Band minimum with Rashba spin–orbit coupling and a Zeeman term, in a rectangular lattice with plane group p2mm

A spin-½ particle in the infinite plane has H = p² + 0.8 p₁σy − 0.8 p₂σx + 0.2 σz + V, where p₁ and p₂ are the components of −i∇ along ∇x and across it (on the side of ∇y), and

V = 0.2 C₁ − 0.1 C₂ − 0.2 C₃
C₁ = cos y
C₂ = cos x
C₃ = cos x cos y

The coordinates are the phases bᵢ·r of the cell's reciprocal basis, so ∇² = ∂x² + 0.75∂y², with energies in units of ħ²b₁²/2m. Reciprocal vectors G = (h, j) have integer entries, and |G|² = h² + 0.75j². Bound its least energy E₁ over all Bloch vectors.

Bounds are rounded outwards (lower ones down, upper ones up), and squared distances are rounded up. Percentages come from the printed numbers.

Term by term V ≥ −(0.2×1 + 0.1×1 + 0.2×1) = −0.5, and subdividing the cell proves V ≥ v = −0.301. First bound E₀, the least energy of p² + V, whose eigenfunction is positive and so fully symmetric.

function | t = p² | mean square
f₁ = 1 | 0 | 1
f₂ = cos y | 0.75 | 1/2
f₃ = cos x | 1 | 1/2
f₄ = cos x cos y | 1.75 | 1/4
f₅ = cos 2y | 3 | 1/2
f₆ = cos x cos 2y | 4 | 1/4

C₁f₁ = f₂
C₂f₁ = f₃
C₃f₁ = f₄
Vf₁ = 0.2 f₂ − 0.1 f₃ − 0.2 f₄
C₁f₂ = (1/2) f₁ + (1/2) f₅
C₂f₂ = f₄
C₃f₂ = (1/2) f₃ + (1/2) f₆
Vf₂ = 0.1 f₁ − 0.1 f₃ − 0.1 f₄ + 0.1 f₅ − 0.1 f₆

Orthogonal to f₁ and f₂, p² + V ≥ t + v ≥ 1 − 0.301 = 0.699. So E = −0.035 is a lower bound if the Schur complement of p² + V − E on f₁ and f₂ is nonnegative. Each other function lowers that by at most the product of its couplings over t + v − E, which leaves [[a, b], [b, c]], with
a = 0.035 − 0.005/0.734 − 0.01/1.484 ≥ 0.0214
c = 0.3925 − 0.005/0.734 − 0.0025/1.484 − 0.005/2.734 − 0.0025/3.734 ≥ 0.3815
|b| = |0.1 − 0.005/0.734 − 0.005/1.484| ≤ 0.0899
As a > 0 and ac ≥ b², E₀ ≥ −0.035. From above, f₁ + u f₂ has energy (0.2 u + 0.375 u²)/(1 + 0.5 u²), and u = −0.26 gives E₀ ≤ −0.025. More functions give −0.0322 ≤ E₀ ≤ −0.0321.

Without V the least energy is min [p² − √(0.64 p² + 0.04)] = −0.2225, so E₁ ≥ −0.524. Multiplying the minimizing spinor plane wave by that eigenfunction gives E₁ ≤ E₀ − 0.2225 ≤ −0.254. Completing squares, H = (p₁ + 0.4σy)² + (p₂ − 0.4σx)² − 0.32 + 0.2σz + V. A gauge field, even a matrix one, can't bring the kinetic energy below that of the spinor's modulus, so this diamagnetic inequality gives E₁ ≥ E₀ − 0.32 − 0.2 ≥ −0.553. Or give a share s of p² to the spin terms and the rest to V, and add the two parts' least energies. These rows include the best of s = 0.1, 0.2, …, 0.9:

s | spin part ≥ | lattice part ≥ | E₁ ≥
0.6 | −0.305 | −0.065 | −0.370
0.8 | −0.250 | −0.099 | −0.349

V's symmetries, with the spin turned to match and time reversed for each reflection, leave 1/4 of the zone, a quadrilateral with corners Γ = (0, 0), Y = (0, 1/2), X = (1/2, 0) and S = (1/2, 1/2). Keep 82 spinor waves, and use H ≥ p² − 0.8 |p| − 0.501 on the rest, with |p| ≥ |G| − max |k|, in a Schur complement at energy 0.5, to get a lower matrix. Cut the domain into cells, and let μ be the lower matrix's least eigenvalue at k, which is at most the lowest band there. For any point c, μ − |k − c|² is concave in k, so its least value at the corners bounds the whole cell. With rounded entries, eight triangles give E₁ ≥ −0.312:

corners | μ there | c | squared distance to c | least difference
Γ, (0, 1/4), (1/4, 1/4) | −0.256, −0.273, −0.278 | (0.14, 0.17) | 0.042, 0.025, 0.017 | −0.298
Γ, (1/4, 0), (1/4, 1/4) | −0.256, −0.272, −0.278 | (0.16, 0.14) | 0.041, 0.023, 0.018 | −0.297
(0, 1/4), Y, (1/4, 1/4) | −0.273, −0.286, −0.278 | (0.12, 0.38) | 0.028, 0.026, 0.030 | −0.312
(1/8, 3/8), Y, (1/4, 1/2) | −0.284, −0.286, −0.281 | (0.12, 0.5) | 0.012, 0.015, 0.017 | −0.301
(1/4, 0), X, (1/4, 1/4) | −0.272, −0.250, −0.278 | (0.33, 0.14) | 0.022, 0.044, 0.016 | −0.294
(1/4, 1/4), (1/8, 3/8), (1/4, 1/2) | −0.278, −0.284, −0.281 | (0.22, 0.38) | 0.014, 0.010, 0.012 | −0.294
(1/4, 1/4), (1/4, 1/2), S | −0.278, −0.281, −0.225 | (0.26, 0.38) | 0.013, 0.011, 0.069 | −0.294
(1/4, 1/4), X, S | −0.278, −0.250, −0.225 | (0.39, 0.22) | 0.021, 0.049, 0.071 | −0.299

Ritz's value at (3/32, 1/2), found by the bisection below, gives E₁ ≤ −0.285860. The slack is the distance to the best upper bound, as a share of E₀ − E₁ ≈ 0.254. Now bisect the worst cell repeatedly, each half keeping its parent's bound if that is better. Here the corner values and distances aren't rounded.

method | E₁ ≥ | slack | time
diamagnetic | −0.553 | 105% | –
sharing, s = 0.8 | −0.349 | 25% | –
two triangles | −0.355 | 27% | 9 ms
eight triangles | −0.310 | 9.5% | 47 ms
30 triangles | −0.2876 | 0.69% | 0.2 s
120 triangles | −0.285868 | 0.0031% | 0.9 s

So −0.285868 ≤ E₁ ≤ −0.285860. At Γ the band is at least −0.256, so the minimum isn't there. The spin terms gain between 1.14 and 1.15 times what they do without V. At other couplings:

spin–orbit terms times | E₀ − E₁ | without V | a near-best k
0.5 | [0.203, 0.204] | 0.200 | (0, 0)
1 | [0.253, 0.254] | 0.223 | (0.09, 0.50)
1.5 | [0.449, 0.450] | 0.388 | (0.43, 0.50)